Magnetization steps of spins 1/2 on a ring of 5 diamonds

All 15 sites have spin s = 1/2. H = Σ J Sᵢ·Sⱼ over 25 bonds:
J = 3 on 2–3, 5–6, 8–9, 11–12, 14–15
J = 1 on 1–2, 1–3, 1–14, 1–15, 2–4, 3–4, 4–5, 4–6, 5–7, 6–7, 7–8, 7–9, 8–10, 9–10, 10–11, 10–12, 11–13, 12–13, 13–14, 13–15
Bound the lowest energy E(S) of each total spin. With M the total Sᶻ, which M are provably the ground state's in H − hM?

Bounds on E(S) are rounded outwards (lower ones down, upper ones up). Gaps, steps and percentages come from the printed numbers.

The polarized state has E(15/2) = 20×0.25 + 5×0.75 = 8.75. A magnon Σ uᵢS⁻ᵢ lowers this by ε if εuᵢ = Σⱼ J sⱼ(uᵢ − uⱼ). Here Σⱼ J sⱼ is 2 on {1,4,7,10,13} and 2.5 on {2,3,5,6,8,9,11,12,14,15}, which leads to ε(ε − 3)(ε − 4)⁵(ε⁴ − 6ε³ + (23/2)ε² − (15/2)ε + 5/4)² = 0. The largest ε is 4 (5-fold). Magnons are bosons whose hard cores and SᶻSᶻ repulsion (J > 0) only raise the energy, so E(15/2 − k) ≥ 8.75 − 4k, and ε is the saturation field. A mode with this ε has u = 1 on {2} and −1 on {3}, and 0 elsewhere. Others live on {5,6}, {8,9}, {11,12} and {14,15}. No bond joins these sets, so the bound is attained for k ≤ 5, and M jumps by at least 5 at h = 4.

For S = 7/2, split H − 4M into solvable pieces and their symmetry images, whose minima add up to a lower bound. S(A) sums the spins on the sites A, and a ⊗ b → c gives the sizes of two spins and of their sum. M′ is a piece's own M:
  S₂·S₃ − M′ is least at 1/2 ⊗ 1/2 → 0: −0.75 − 1×0 = −0.75; likewise S₅·S₆, S₈·S₉, S₁₁·S₁₂ and S₁₄·S₁₅
  0.5 S(1,2,3)² − 1.5M′ is least at spin 1/2: 0.5×0.75 − 1.5×(1/2) = −0.375 [10 images]
Bonds in several pieces get their full J: 3×1 = 3 on 2–3 (and bonds equivalent by symmetry). The pieces' fields total 2×1.5 = 3 on 1, 4, 7, 10, 13; 2×1.5 + 1 = 4 on 2, 3, 5, 6, 8, 9, 11, 12, 14, 15. The field missing on single spins costs at most 5×1×(1/2) = 2.5. Subtract the squares' s(s+1) terms, 11.25. The sum is −5×0.75 − 10×0.375 − 2.5 − 11.25 = −21.25, so at M = S, E(S) ≥ −21.25 + 4S.

A moment bound minimizes ⟨H⟩ requiring only ⟨O†O⟩ ≥ 0 for spin polynomials O of a given degree (at degree 3, scalars and vectors on connected sites), and that S² acts as S(S+1) in the moments used. From degree 2 it also uses two facts about a sector's lowest state: ⟨[H, Sᵢ·Sⱼ×Sₖ]⟩ = 0, and ⟨[O, [H, O]]⟩ ≥ 0 for O = Σ c Sᵢ·Sⱼ. At S = 7/2 the sizes are 8 (<0.1 s), 126 (0.1 s) and 232 (0.2 s) moments. Certified bounds on E(S), with the pieces retuned for each S:
S | multiplets | magnons ≥ | pieces ≥ | degree 1 ≥ | degree 2 ≥ | degree 3 ≥ | trial ≤
13/2 | 14 | 4.750 | 4.750 | −4.547 | 4.642 | 4.749 | 4.750
11/2 | 90 | 0.750 | 0.750 | −7.579 | 0.496 | 0.700 | 0.750
9/2 | 350 | −3.250 | −3.250 | −10.009 | −3.414 | −3.292 | −3.250
7/2 | 910 | −7.250 | −7.250 | −11.837 | −7.284 | −7.251 | −7.250
5/2 | 1638 | −11.250 | −11.250 | −13.062 | −11.251 | −11.251 | −11.250
3/2 | 2002 | −15.250 | −11.250 | −13.678 | −11.251 | −11.251 | −11.249
1/2 | 1430 | −19.250 | −11.250 | −13.651 | −11.251 | −11.251 | −11.249

Relative to the spectrum's width, about 8.75 + 11.25 = 20, the worst gaps to the trial energies are 40% for magnons (at S = 1/2), mere rounding for pieces, 46% for degree 1 (at S = 13/2), 1.3% for degree 2 (at S = 11/2) and 0.25% for degree 3 (at S = 11/2).

M = S is lowest wherever its trial energy − hS is below the lower bound − hS′ of every other spin S′. That proves these steps below saturation:
  M = 5/2 between h = −11.25 + 11.25 = 0 and −7.25 + 11.25 = 4
This, at 1/3 of the full M, spans 100% of the saturation field. The table leaves M = 1/2 and 3/2 undecided.